A one-dimensional mixture of three Bose gases and one Fermi gas with contact repulsion

Spinless particles fill an infinite line, with ħ = 1, total density 1 and pair potentials λc δ(x − x′). We bound the ground-state energy per particle, E, at λ = 0.05, 0.1, 0.5 and 5.

Species | Density | Mass | c with A | c with B | c with C | c with D
A (boson) | 0.3 | 1 | 4 | 1 | 1 | 3
B (boson) | 0.5 | 1.25 | 1 | 6 | 1 | 4
C (boson) | 0.1 | 1 | 1 | 1 | 2 | 1
D (fermion) | 0.1 | 1 | 3 | 4 | 1 | –

Bounds on E and e(γ) are rounded outwards (lower ones down, upper ones up). Gaps come from the printed numbers.

A Lieb–Liniger gas of density n, inverse mass μ and coupling g has the energy density μn³e(γ)/2, with γ = g/(μn). Here e rises from γ at weak coupling to π²/3, and is enclosed from its integral equation, at the unrounded γ. The lowest state of any symmetry is bosonic, so this is a lower bound for any set of species that share μ and g. Split H into such pieces, where the μ's of those that hold a species add to at most its 1/mass, and the g's of those that hold a pair to at most its λc. The pieces' energies add to a lower bound. Like fermions never meet, so their coupling counts as ∞.

λ | Piece | n | μ | g | γ | e(γ) ≥ | Energy
0.05 | ABCD | 1 | 0.21 | 0.05 | 0.238 | 0.1924 | 0.02020
0.05 | AD | 0.4 | 0.42 | 0.1 | 0.595 | 0.4230 | 0.00569
0.05 | BD | 0.6 | 0.369 | 0.15 | 0.678 | 0.4701 | 0.01873
0.05 | A | 0.3 | 0.37 | 0.05 | 0.450 | 0.3351 | 0.00167
0.05 | B | 0.5 | 0.221 | 0.1 | 0.905 | 0.5917 | 0.00817
0.05 | C | 0.1 | 0.79 | 0.05 | 0.633 | 0.4448 | 0.00018
0.05 | D | 0.1 | 0.001 | ∞ | ∞ | 3.289 | 2×10⁻⁶
So E ≥ 0.0546.
0.1 | ABCD | 1 | 0.22 | 0.1 | 0.455 | 0.3377 | 0.03715
0.1 | AD | 0.4 | 0.41 | 0.2 | 1.22 | 0.7421 | 0.00974
0.1 | BD | 0.6 | 0.365 | 0.3 | 1.37 | 0.8080 | 0.03185
0.1 | A | 0.3 | 0.37 | 0.1 | 0.901 | 0.5896 | 0.00295
0.1 | B | 0.5 | 0.215 | 0.2 | 1.86 | 1.000 | 0.01344
0.1 | C | 0.1 | 0.78 | 0.1 | 1.28 | 0.7699 | 0.00030
0.1 | D | 0.1 | 0.005 | ∞ | ∞ | 3.289 | 0.00001
So E ≥ 0.0954.
0.5 | ABCD | 1 | 0.28 | 0.5 | 1.79 | 0.9733 | 0.1363
0.5 | AD | 0.4 | 0.37 | 1 | 6.76 | 2.014 | 0.0238
0.5 | BD | 0.6 | 0.35 | 1.5 | 7.14 | 2.058 | 0.0778
0.5 | A | 0.3 | 0.35 | 0.5 | 4.76 | 1.728 | 0.0082
0.5 | B | 0.5 | 0.17 | 1 | 11.8 | 2.421 | 0.0257
0.5 | C | 0.1 | 0.72 | 0.5 | 6.94 | 2.036 | 0.0007
So E ≥ 0.272.
5 | ABCD | 1 | 0.8 | 5 | 6.25 | 1.951 | 0.780
5 | AD | 0.4 | 0.2 | 10 | 125 | 3.187 | 0.020
5 | C | 0.1 | 0.2 | 5 | 250 | 3.237 | 0.0003
So E ≥ 0.80. Unused coupling: AA 5, BB 25, BD 15.

From above, a group of species shares one Lieb–Liniger wavefunction, with μ averaged over its particles and g over its pairs. Groups that overlap are independent, and add the mean field λc n n′ for each two of their species. Separate domains divide the line; n is then the density inside one, and its energy is weighted by its share.

λ | Group | Domain (share) | n | μ | g | γ | e(γ) ≤ | Energy
0.05 | A | 1 (1) | 0.3 | 1 | 0.2 | 0.667 | 0.4641 | 0.00627
0.05 | B | 1 (1) | 0.5 | 0.8 | 0.3 | 0.750 | 0.5103 | 0.02552
0.05 | C | 1 (1) | 0.1 | 1 | 0.1 | 1.00 | 0.6393 | 0.00032
0.05 | D | 1 (1) | 0.1 | 1 | ∞ | ∞ | 3.290 | 0.00165
Mean field adds 0.02650, so E ≤ 0.0603.
0.1 | A | 1 (1) | 0.3 | 1 | 0.4 | 1.33 | 0.7925 | 0.01070
0.1 | B | 1 (1) | 0.5 | 0.8 | 0.6 | 1.50 | 0.8624 | 0.04312
0.1 | C | 1 (1) | 0.1 | 1 | 0.2 | 2.00 | 1.051 | 0.00053
0.1 | D | 1 (1) | 0.1 | 1 | ∞ | ∞ | 3.290 | 0.00165
Mean field adds 0.05300, so E ≤ 0.1090.
0.5 | A | 1 (0.78) | 5/13 | 1 | 2 | 5.20 | 1.802 | 0.0400
0.5 | B | 1 (0.78) | 25/39 | 0.8 | 3 | 5.85 | 1.899 | 0.1561
0.5 | C | 2 (0.22) | 5/11 | 1 | 1 | 2.20 | 1.118 | 0.0115
0.5 | D | 2 (0.22) | 5/11 | 1 | ∞ | ∞ | 3.290 | 0.0340
Mean field adds 0.1189, so E ≤ 0.361.
5 | ABC | 1 (0.89) | 90/89 | 8/9 | 130/9 | 16.1 | 2.611 | 1.068
5 | D | 2 (0.11) | 10/11 | 1 | ∞ | ∞ | 3.290 | 0.136
So E ≤ 1.21.

Method | λ = 0.05 | λ = 0.1 | λ = 0.5 | λ = 5
E ≥, pieces of one species (0.03 s per λ) | 0.0337 | 0.0559 | 0.134 | 0.20
E ≥, pieces of up to two species (0.1 s) | 0.0525 | 0.0910 | 0.246 | 0.47
E ≥, pieces of up to three species (0.2 s) | 0.0544 | 0.0948 | 0.265 | 0.64
E ≥, pieces of up to four species (0.2 s) | 0.0546 | 0.0954 | 0.272 | 0.80
E ≤, all independent | 0.0603 | 0.1090 | 0.400 | 2.86
E ≤, one group | 1.4805 | 1.4805 | 1.481 | 1.49
E ≤, all apart | 0.1293 | 0.2139 | 0.602 | 1.28
E ≤, best grouping | 0.0603 | 0.1090 | 0.361 | 1.21
best gap/upper bound | 9.5% | 12% | 25% | 34%